Moment hierarchy for a compass–Γ-type model on the line graph of the NbO net, K = (1, 1), Γ = 0.5

Spins 1/2 with Pauli matrices σ = (X, Y, Z) sit on the infinite line graph of the NbO net (a site on each of its bonds, with two sites joined if those bonds meet). Its 3D cell has six sites (A1 to A6), and A4(1,1,0) is A4 shifted by (1,1,0) cells. Each cell's 18 bonds form two symmetry classes:
class 1, K₁ = 1: x-bonds A1–A2, A1–A4(1,1,0), A1–A5(1,1,0), A1–A6, A2–A3, A2–A4(1,0,0), A2–A5(0,0,−1), A3–A4, A3–A5, A3–A6, A4–A6(−1,−1,−1), A5–A6(0,−1,0) (making a connected net)
class 2, K₂ = 1: y-bonds A1–A3, A1–A3(1,1,0), A2–A6, A2–A6(0,−1,−1), A4–A5, A4–A5(−1,0,−1) (making chains)
H = Σ K σᵞᵢσᵞⱼ + Γ Σ (σᵅᵢσᵝⱼ + σᵝᵢσᵅⱼ) counts each bond once, with Γ = 0.5. Here γ is the bond's own axis, and α and β are the other two. Bound the ground-state energy per site, e.

Bounds and proved ranges are rounded outwards (lower ends down, upper ends up). Gaps and percentages come from the printed numbers.

Let k₁, k₂ be the means of ⟨σᵞσᵞ⟩ over each class and g₁, g₂ those of ⟨σᵅσᵝ + σᵝσᵅ⟩ over each class. Then e = 2k₁ + k₂ + g₁ + 0.5 g₂. One bond is diagonal in Bell states, with levels −1, −1, 0, 2. Term by term, e ≥ −3 × 1 = −3.0000.

Any state bounds e from above. These repeat a unit along the given cell vectors, perhaps with commuting or disjoint gates on top, so that interval arithmetic can evaluate them on the infinite lattice.
optimized unit | repeated by | e ≤
twelve unentangled spins | (1,1,0) (1,0,1) (0,1,1) | −2.1374
twelve spins with 36 commuting gates exp(−iθSᶻSᶻ), one a bond, in local axes | (1,1,0) (1,0,1) (0,1,1) | −2.1721
one 14-site and one 10-site cluster | (1,2,1) (1,0,1) (1,0,−1) | −2.1596
one 16-site and one 8-site cluster joined by five 4-site gates | (1,1,2) (1,−1,0) (0,1,−1) | −2.1731

The matrix ⟨P†Q⟩ over any list of operators is positive semidefinite in every state. A ground state averaged over symmetries keeps its energy, so entries can be equated under translations and 48 point operations, and many vanish or coincide by spin symmetries and time reversal. Optimizing over the remaining entries, or moments, is a semidefinite program, whose dual certificate is verified in interval arithmetic. The list is centred on A1, with 1 included, and reach is the sum of an operator's sites' distances from the centre, in bonds. For example, with A1, A2, A3, A6 as sites 0 to 3, the matrix's real part includes
P \ Q | X₀ | X₁ | X₃ | iZ₀Z₁ | iZ₀Z₃
X₀ | 1 | k₁ | k₁ | (1/2)g₁ | (1/2)g₁
X₁ | k₁ | 1 | ⟨X₁X₃⟩ | (1/2)g₁ | 0
X₃ | k₁ | ⟨X₁X₃⟩ | 1 | 0 | (1/2)g₁
iZ₀Z₁ | (1/2)g₁ | (1/2)g₁ | 0 | 1 | ⟨Z₁Z₃⟩
iZ₀Z₃ | (1/2)g₁ | 0 | (1/2)g₁ | ⟨Z₁Z₃⟩ | 1

rung | operators added (how many) | moments | e ≥ | relative gap to −2.1731 | uncertified k₁, k₂, g₁, g₂ | seconds
1 | X, Y, Z to reach 1 (21); H's own bond strings to reach 1 (18) | 33 | −2.2234 | 2.3% | −0.89, −0.23, −0.05, −0.34 | <0.1
2 | X, Y, Z to reach 2 (75); H's own bond strings to reach 3 (90) | 476 | −2.2106 | 1.7% | −0.90, −0.20, −0.04, −0.35 | 0.3
3 | other Pauli strings on bonds to reach 2 (72) | 1183 | −2.1858 | 0.58% | −0.91, −0.13, −0.04, −0.40 | 1
4 | X, Y, Z to reach 3 (225); other Pauli strings on bonds to reach 3 (180) | 3072 | −2.1822 | 0.42% | −0.91, −0.12, −0.04, −0.41 | 10

Starting from rung 3's −2.1858, each group of operators is either dropped or extended by one shell, and the extensions' gains were used to choose rung 4:
operators | e ≥ if dropped | next reach (how many) | moments | e ≥ if extended
X, Y, Z | −2.2124 | 3 (225) | 1471 | −2.1830
H's own bond strings | −2.1886 | 4 (144) | 1802 | −2.1857
other Pauli strings on bonds | −2.2106 | 3 (180) | 2784 | −2.1837
Dropping X, Y, Z costs most, 0.0266 or 209% of that rung's gap. Of the extensions that were run, that of X, Y, Z gains most, 0.0028 or 22% of that rung's gap.

Rung 4 raises the −3.0000 found by hand to −2.1822, with a separate certificate that isn't printed. So −2.1822 ≤ e ≤ −2.1731, which is 0.0357 to 0.0448 below the unentangled state's −2.1374. Minimizing and maximizing a mean under rung 3 and e ≤ −2.1731 bounds it too.
symmetry-averaged mean | rung 4, uncertified | best trial state | proved range
k₁ | −0.912 | −0.917 | −0.952 to −0.858
k₂ | −0.116 | −0.089 | −0.203 to −0.055
g₁ | −0.038 | −0.036 | not run
g₂ | −0.407 | −0.426 | −0.533 to −0.259

At other values of Γ, rung 3 and a state with commuting gates, its repeating unit and angles chosen afresh for each row, give these bounds, beside the rung's uncertified means:
Γ | e ≥ | e ≤ | relative gap | k₁ | k₂ | g₁ | g₂
−0.1 | −2.0852 | −2.0658 | 0.94% | −0.95 | −0.17 | 0.002 | 0.07
0.1 | −2.0852 | −2.0658 | 0.94% | −0.95 | −0.17 | −0.002 | −0.07
0.3 | −2.1160 | −2.0983 | 0.84% | −0.94 | −0.16 | −0.01 | −0.22
0.7 | −2.3122 | −2.3049 | 0.32% | −0.84 | −0.06 | −0.11 | −0.60
0.9 | −2.5164 | −2.5142 | 0.088% | −0.72 | 0.04 | −0.23 | −0.78
1.3 | −3.1692 | −3.1535 | 0.50% | −0.43 | 0.25 | −0.51 | −0.94